10 particles with the logarithmic repulsion −ln r in a periodic 2D cell

10 identical classical particles lie in a periodic cell of area 10, which is a 60° rhombus. They and their images interact by v(r) = −ln r, in a uniform neutralizing background. Enclose e₀, the least value of the energy per particle e.

Bounds, including those on the frustration, are rounded outwards (lower ones down, upper ones up). Gaps come from the printed bounds.

The edges are 3.398, 3.398, and the wave exp(2πik·x) with indices (n₁ n₂) has k² = q/8.66, where q = n₁² + n₂² − n₁n₂. Take Ewald's split v = s + w with s = ½E₁(πr²), and let a hat denote the Fourier transform. Then e = b + ½ Σ s(r) + ½ Σ m ŵ(k). The first sum is over a particle's partners and images, averaged over particles, and the second over k ≠ 0, with m = |Σ exp(2πik·x)|²/100. The constant is b = [−ŝ(0) − w(0)]/2 = −0.68049. Both sums are nonnegative, so e₀ ≥ −0.6805.

A Bravais lattice fits if its reciprocal basis has integer indices with determinant ±10. The best found are:
basis | q | first three r (partners) | ½ Σ s | ½ Σ m ŵ | e, at most
(1 3) (4 2) | 7, 12 | 0.899 (2), 1.177 (2), 1.225 (2) | 0.01388 | 0.01798 | −0.6486
(2 0) (3 5) | 4, 19 | 0.68 (2), 1.359 (2), 1.481 (2) | 0.054 | 0.081 | −0.545
(1 2) (5 0) | 3, 25 | 0.589 (2), 1.177 (2), 1.699 (2) | 0.096 | 0.156 | −0.428
(1 0) (5 10) | 1, 75 | 0.34 (2), 0.68 (2), 1.019 (2) | 0.44 | 1.05 | 0.81
The best of 304 numerical descents is lower by 0.0022. Its fractional coordinates are about (0 0), (0.02 0.59), (0.07 0.28), (0.27 0.63), (0.36 0.84), (0.4 0.1), (0.48 0.32), (0.69 0.66), (0.74 0.35), (0.75 0.94). A particle's nearest partners average 1 at 0.92–0.93, 0.4 at 0.95–0.96, 0.8 at 0.97–0.98, 0.4 at 1.02, 0.4 at 1.05 and 0.8 at 1.07–1.08, and its verified energy gives e₀ ≤ −0.6508.

Following Delsarte and Yudin, move a function g(x) = Σ g_k cos(2πk·x)/10 from the first sum to the second. Both stay nonnegative if g lies below s summed over images and g_k ≥ −ŵ(k), and the bound rises by [g₀ − g(0)]/2. Linear programs find g, and Taylor bounds on boxes prove the inequality. Gaps are relative to the 0.0297 between b and the upper bound. Unused waves have g_k = 0, so their ½ Σ m ŵ is dropped, which is listed for the best trial on the same scale. The relaxed (dual) optimum can give an unused wave an impossible m ≤ −0.002, and the first with k² < 5.5 is named.
q up to | waves | lower bound | gap | dropped | violated | seconds
1 | 6 | −0.6775 | 90% | 57% | m(2 1) = −0.33 | 0.1
4 | 18 | −0.6717 | 70% | 53% | m(3 2) = −0.062 | 0.1
9 | 36 | −0.6615 | 36% | 5.8% | m(5 3) = −0.16 | 0.05
19 | 72 | −0.6587 | 27% | under 0.1% | m(5 4) = −0.21 | 0.1
28 | 108 | −0.6585 | 26% | under 0.1% | m(6 5) = −0.039 | 0.1
43 | 162 | −0.6585 | 26% | under 0.1% | – | 0.07
So −0.6585 ≤ e₀ ≤ −0.6508.

Some waves of the best certificate, with m averaged over those related by symmetry (uncertified; 0 means zero within the solvers' tolerance):
indices | number | q | k | ŵ | ŵ + g_k | m, relaxed | m, trial
(1 1) | 6 | 1 | 0.340 | 0.959 | 0.966 | 0 | 4×10⁻⁵
(2 1) | 6 | 3 | 0.589 | 0.155 | 0.145 | 0 | 0.0016
(2 2) | 6 | 4 | 0.680 | 0.0807 | 0.0688 | 0 | 0.0021
(3 2) | 12 | 7 | 0.899 | 0.0155 | 0.00436 | 0 | 0.11
(3 3) | 6 | 9 | 1.019 | 0.00585 | 0 | 0.61 | 0.21
(4 2) | 6 | 12 | 1.177 | 0.00148 | 0 | 0.29 | 0.16
(4 3) | 12 | 13 | 1.225 | 0.000949 | 0 | 0.031 | 0.16
(4 4) | 6 | 16 | 1.359 | 0.000260 | 0 | 0.10 | 0.10
(5 3) | 12 | 19 | 1.481 | 7.37×10⁻⁵ | 0.0013 | 0 | 0.064
Over all waves, and from unrounded values, the trial's ½ Σ (ŵ + g_k) m is 64% of the gap, with 39% from (3 2), and its pairs' s − g is the rest.

The infinite triangular crystal has e = −0.66056. This cell provably frustrates it, by between 0.0020 and 0.0098 per particle.